Deep tunnelling of CD₃ in 3-ethylpyridine

The CD₃ group of 3-ethylpyridine (SMILES CCc1cccnc1), with the dihedral C(also bonded to H and N)–C–C–C near 95°, turns about its C–C bond. In cm⁻¹, on 2π-periodic functions,

H = −2.72 d²/dφ² + V, V = 1198(1 − cos 3φ)/2 + 10(1 − cos 6φ)/2.

V was fitted to MP2/def2-TZVP energies along a relaxed scan, and F = 2.72 comes from the reduced moment of inertia; the rounded numbers define H.

The ground state, of energy E₀, has period 2π/3. The lowest level whose state gains a phase exp(2πi/3) over that angle lies higher by δ. Bound δ without subtracting two energies. All claims are about this model, not about experiment.

Bounds on E₀, δ and the integrals M and R are rounded outwards (lower ones down, upper ones up), but the tabulated q± and ψ± to the nearest. Ratios, percentages and bounds on δ come from the printed numbers.

Put θ = 3φ, let ψ be the ground state, and write M = ∫ψ² dθ and R = ∫ψ⁻² dθ over one period. Write the other state as fψ, with f(θ + 2π) = exp(2πi/3)f(θ). Then δ = min 24.48∫ψ²|f′|²/∫ψ²|f|². Over any period f changes by √3|f|, so by Cauchy–Schwarz 3|f|² ≤ R∫ψ²|f′|², and δ ≥ 73.44/(MR). Since 4·10 < 1198, V rises all the way from θ = 0 to π, and ψ falls. Now try f = 1 + (exp(2πi/3) − 1)t, with t(θ) = R⁻¹∫₀^θ ψ⁻². It has |f|² = 1 − 3t(1 − t), and ψ²t ≤ θ/R up to π, so ∫ψ²|f|² ≥ M − 3π²/R and δ ≤ 73.44/(MR − 3π²).

A rough E₀ is enough. With c = cos θ, exp(3.42c) has local energy 322.6721 − 515.2784c + 276.3279c² ≥ 82.4, which is Barta's lower bound. The state cos^14(θ/2) has ⟨c⟩ = 14/15 and energy 24.48·14²/108 + 1198/30 + 10·29/(15·16) ≈ 44.43 + 39.93 + 1.21. So 82.4 ≤ E₀ ≤ 85.6.

Start at the barrier top with ψ = 1, ψ′ = 0, and follow ψ″ = qψ, q = (V − E₀)/24.48, into the well. By Sturm's comparison a larger q makes ψ larger. On 6 steps of 30°, use q₊ = (max V − 82.4)/24.48 or q₋ = (min V − 85.6)/24.48, with values of ψ± at each step's end:

θ | V | q₋ | q₊ | ψ₋ | ψ₊
180° to 150° | 1198.0 to 1120.2 | 42.27 | 45.57 | 15.1 | 17.2
150° to 120° | 1120.2 to 906.0 | 33.51 | 42.40 | 331 | 528
120° to 90° | 906.0 to 609.0 | 21.38 | 33.64 | 4190 | 11700
90° to 60° | 609.0 to 307.0 | 9.044 | 21.51 | 25500 | 149000
60° to 30° | 307.0 to 82.8 | −0.1164 | 9.175 | 65700 | 913000
30° to 0° | 82.8 to 0.0 | −3.497 | 0.01433 | held | 2390000

The first entries are cosh(6.501π/6) and cosh(6.751π/6). ψ₋ is held constant from the step on which it would turn down, since the true ψ keeps rising. Integrating exactly, M ≤ 2∫ψ₊² ≤ 3.31×10¹² and R ≤ 2∫ψ₋⁻² ≤ 0.308, which already proves δ ≥ 7.20×10⁻¹¹ cm⁻¹. The table refines the steps, and its starred rows use 85.34 ≤ E₀ ≤ 85.343, from 13 plane waves and a Schur complement.

steps | M | R | δ | upper/lower | time
6 | [7.04×10⁹, 3.31×10¹²] | [0.296, 0.308] | [7.20×10⁻¹¹, 3.53×10⁻⁸] | 490 | <1 ms
20 | [7.49×10¹⁰, 4.92×10¹¹] | [0.2964, 0.2981] | [5.00×10⁻¹⁰, 3.31×10⁻⁹] | 6.6 | 2 ms
100 | [1.56×10¹¹, 2.44×10¹¹] | [0.29661, 0.29723] | [1.01×10⁻⁹, 1.59×10⁻⁹] | 1.57 | 9 ms
500 | [1.80×10¹¹, 2.12×10¹¹] | [0.29667, 0.29714] | [1.16×10⁻⁹, 1.38×10⁻⁹] | 1.19 | 30 ms
2500 | [1.85×10¹¹, 2.06×10¹¹] | [0.29668, 0.29713] | [1.19×10⁻⁹, 1.34×10⁻⁹] | 1.13 | 200 ms
2500* | [1.868×10¹¹, 1.896×10¹¹] | [0.2970822, 0.2970900] | [1.303×10⁻⁹, 1.324×10⁻⁹] | 1.016 | 200 ms
20000* | [1.8798×10¹¹, 1.8834×10¹¹] | [0.2970854, 0.2970868] | [1.3125×10⁻⁹, 1.3151×10⁻⁹] | 1.0020 | 1.3 s

At 2500 steps the rough E₀ accounts for 87% of ln(upper/lower). In the end E₀ is known to 0.003 cm⁻¹ and δ to 2.6×10⁻¹², or 0.20% of itself; subtraction would need both levels to 14 digits (uncertified, it gives 1.3138×10⁻⁹). Half a tunnelling period of the CD₃ group in 3-ethylpyridine is about 0.013 s. Mathieu's deep-well formula 146.88·√(2/π)·s^(3/4)·exp(−4√s), with s = 1198/24.48 ≈ 48.9379 and the term 10(1 − cos 6φ)/2 ignored, gives 1.53×10⁻⁹, or 1.17 times the lower bound.

Gaps and ratios use the printed bounds unless stated. Intermediate decimals and uncertified values are each rounded from full precision. The final bounds are the row with 20000 steps, and the worked staircase is the first row.